The Neumann gap of a polyomino of 18 squares

· · · A · B · ·
· · · C D E F G
H I J K L M N ·
· O P Q R · · ·

With ∂ψ/∂n = 0 on the boundary of these 18 unit squares, the continuum −∇² has λ₁ = 0. Bound λ₂. Where is its eigenfunction steepest?

Bounds are rounded outwards (lower ones down, upper ones up). Widths come from the printed bounds.

Let m be the mean of ψ on a square. Over adjacent pairs, Σ(m − m′)² ≤ ∫|∇ψ|², and the variance within the squares is at most ∫|∇ψ|²/π². Adding the variances between and within them gives 1/λ₂ ≤ 1/a + 1/π², where a is the gap of the squares' graph Laplacian.

Dropping CK, EM, FN, IO, JP and KQ leaves a tree. Join every pair of squares by its path. By Cauchy–Schwarz, 18/a is at most the largest total length of the paths through one link.

link | smaller side | sizes | each side's summed distances to it | total length
DL | ABCDEFG | 7, 11 | 11, 23 | 7×11 + 11×11 + 7×23 = 359
KL | HIJK | 4, 14 | 6, 31 | 4×14 + 14×6 + 4×31 = 264
LR | OPQR | 4, 14 | 6, 31 | 4×14 + 14×6 + 4×31 = 264
DE | BEFG | 4, 14 | 4, 37 | 4×14 + 14×4 + 4×37 = 260
JK | HIJ | 3, 15 | 3, 45 | 3×15 + 15×3 + 3×45 = 225
QR | OPQ | 3, 15 | 3, 45 | 3×15 + 15×3 + 3×45 = 225
IJ | HI | 2, 16 | 1, 60 | 2×16 + 16×1 + 2×60 = 168
PQ | OP | 2, 16 | 1, 60 | 2×16 + 16×1 + 2×60 = 168
EF | FG | 2, 16 | 1, 52 | 2×16 + 16×1 + 2×52 = 152
CD | AC | 2, 16 | 1, 42 | 2×16 + 16×1 + 2×42 = 132
LM | MN | 2, 16 | 1, 38 | 2×16 + 16×1 + 2×38 = 124
HI | H | 1, 17 | 0, 76 | 17 + 76 = 93
OP | O | 1, 17 | 0, 76 | 17 + 76 = 93
FG | G | 1, 17 | 0, 68 | 17 + 68 = 85
AC | A | 1, 17 | 0, 58 | 17 + 58 = 75
BE | B | 1, 17 | 0, 54 | 17 + 54 = 71
MN | N | 1, 17 | 0, 54 | 17 + 54 = 71

So a ≥ 18/359 and λ₂ ≥ 0.0498. The full Laplacian has the diagonal (1, 1, 3, 3, 4, 3, 1, 1, 3, 3, 4, 4, 3, 2, 2, 3, 3, 2). With 0.169 taken off it, the pivots are 0.831, 0.831, 1.63, 2.22, 2.18, 2.37, 0.409, 0.831, 1.63, 2.22, 2.55, 2.53, 1.42, −0.699, 1.03, 0.652, 0.304, 0.278. Only N's is negative, so a > 0.169 and λ₂ ≥ 0.166. From above, try a bilinear ψ with these corner values:

  ·   ·   ·  −2  −1 −15 −14   ·   ·
  ·   ·   ·  −1  −2 −11 −15 −19 −21
 24  22  16   6  −1  −8 −14 −18 −21
 24  21  16  10   2  −4 −14 −16   ·
  ·  19  17  10   4   1   ·   ·   ·

Summed from A to R, ∫|∇ψ|² = (4 + 52 + 228 + 412 + 178 + 102 + 40 + 40 + 184 + 424 + 412 + 328 + 424 + 64 + 84 + 256 + 304 + 204)/6 = 1870/3, ∫ψ² = (82 + 6826 + 114 + 1294 + 5272 + 9852 + 14062 + 18652 + 12748 + 5392 + 856 + 436 + 3808 + 8680 + 12030 + 6448 + 1672 + 120)/36 = 27086/9 and ∫ψ = −1/4. Without its mean, ψ gives λ₂ ≤ 0.208. On triangles of diameter h, Crouzeix–Raviart elements with Liu's correction, and conforming linear ones, give these lower and upper bounds:

h | edges | lower | upper | width/upper | time
1 | 121 | 0.178 | 0.208 | 14% | 10 ms
1/2 | 458 | 0.186 | 0.198 | 6.1% | 30 ms
1/4 | 1780 | 0.1898 | 0.1943 | 2.3% | 60 ms
1/8 | 7016 | 0.1911 | 0.1929 | 0.93% | 0.4 s (also bounding λ₃ to λ₆)

As the last mesh also gives λ₃ ≥ 0.485, the level is simple. An accurate trial state spends these percentages of its kinetic energy in each square, uncertified:

 ·  ·  · <1  ·  1  ·  ·
 ·  ·  ·  5  9  6  3  1
 1  5 12 12 12 10  2  ·
 ·  2  7  7  5  ·  ·  ·

J, K and L take 36% of it, on 17% of the area.